Two-orbital bosons with pair exchange on the diamond lattice at filling 1/2

Each site of the infinite diamond lattice holds any number of bosons a and b, with n = n_a + n_b. A site has 4 neighbours.
H = −Σ_⟨ij⟩ K_ij + Σ u_i, with K_ij = a_i†a_j + b_i†b_j + h.c. and u = 9.6n(n − 1) − 1.6(a†² + b†²)(a² + b²).
Bound e, the lowest energy per site at mean density ⟨n⟩ = 1/2.

Bounds and percentage ranges are rounded outwards (lower ends down, upper ends up). Gaps and other percentages come from the printed numbers.

Anderson's bound writes H as a sum of overlapping cluster Hamiltonians h, each at least its lowest level. Single bonds need no chemical potential here. Each h conserves N = Σ n, so small N can be diagonalized (levels at or near the minimum are rounded down, to certified floors). For the tail of large N, h is bounded by a sum of one-site floors, since ±K_ij ≤ n_i + n_j, and (a†² + b†²)(a² + b²) ≤ n² gives u ≥ −9.6n + 8n².
A bond has h = −K₁₂ + ¼(u₁ + u₂). On |b, b⟩, |a, b⟩, |a, a⟩, |b², 0⟩, |ab, 0⟩, |a², 0⟩ (symmetrized) it is [0, 0, 0, −2, 0, 0; 0, 0, 0, 0, −2, 0; 0, 0, 0, 0, 0, −2; −2, 0, 0, 4, 0, −0.8; 0, −2, 0, 0, 4.8, 0; 0, 0, −2, −0.8, 0, 4]. For N = 0…2 the lowest levels are 0, −1.0001, −0.961. For whole n the floor is 2n² − 3.4n ≥ 3n − 4.8 on each end, so h ≥ 3N − 9.6, which is at least −0.6 from N = 3 on. So e ≥ 2 × (−1.0001) ≥ −2.001.

For the star of bonds around a site, let h be 0.53u + 0.69n at the centre, plus the mean of 0.47u + 0.59n − 2K over its 4 neighbours. For N = 0…7 the lowest levels are 0, −0.617, −0.865, −0.8645, −0.659, −0.06, 1.153, 2.683. For whole n the floor is 4.24n² − 6.398n ≥ 1.4n − 3.558 on the centre and 0.94n² − 1.4805n ≥ 1.4n − 2.001 on each of 4 tips, so h ≥ 1.4N − 11.562, which is at least −0.362 from N = 8 on. The stars add up to H with u replaced by u + 1.28n, so e ≥ −0.64 − 0.865 ≥ −1.505.

Trial states bound e from above. The best Gutzwiller product of one-site states that was found has probabilities P(0), P(1), … ≈ 0.516, 0.468, 0.016, <0.001, … with a condensate amplitude of 0.61. From its unrounded amplitudes, on-site energy 0.24022 and hopping −1.50518 give e ≤ −1.264. Products of clusters of 2 sites, holding 1/4 of the bonds, give −1.281. Those of 3 sites, holding 1/3 of the bonds, give −1.287.

In the table, a cluster's bonds first have equal weights within a class, each with its share of its ends. Then each u, n and bond gets its own weight. The chemical potential is optimized for every entry. Sectors up to the listed N are certified one by one, on symmetric states, which hold the lowest level by Perron–Frobenius. Gaps from the reweighted bounds to −1.287 are relative to T = 1.52, the size of the hopping energy in the cluster product.
clusters | sites | N ≤ | states in the largest sector | e ≥ (equal) | e ≥ (reweighted) | gap | seconds
bonds | 2 | 18 | 670 | −2.001 | −2.001 | 47% | 0.3
pairs of adjacent bonds | 3 | 5 | 136 | −1.646 | −1.646 | 24% | 0.1
stars | 5 | 8 | 1813 | −1.507 | −1.505 | 14% | 0.3
hexagons | 6 | 9 | 14450 | −1.549 | −1.549 | 17% | 1

For the stars, leaving the weights of n or of u unoptimized gives −1.506 or −1.506. With all weights free, also making equivalent sites agree on every P(n) up to n = 4 adds nothing visible. At the reweighted optimum (−1.505) the 5-site cluster has N = 2 and 3 with weights 0.50 and 0.50, and P(n) ≈ 0.514, 0.472, 0.014, <0.001, … on a site of degree 4, against 0.515, 0.470, 0.015, <0.001, … in the cluster product. Thus −1.505 ≤ e ≤ −1.287, and the Gutzwiller bound is too high by 1.5% to 16% of T.

With the hopping scaled by s, using reweighted stars:
s | e ≥ | Gutzwiller e ≤
1/4 | −0.329 | −0.266
1/2 | −0.695 | −0.567
3/4 | −1.089 | −0.901
5/4 | −1.937 | −1.652
3/2 | −2.382 | −2.059
2 | −3.297 | −2.914
As e is concave in s, the true hopping energy at s = 1 is at least (−3.297 + 1.287)/1 = −2.01 and at most (−1.287 + 0.329)/0.75 < −1.277.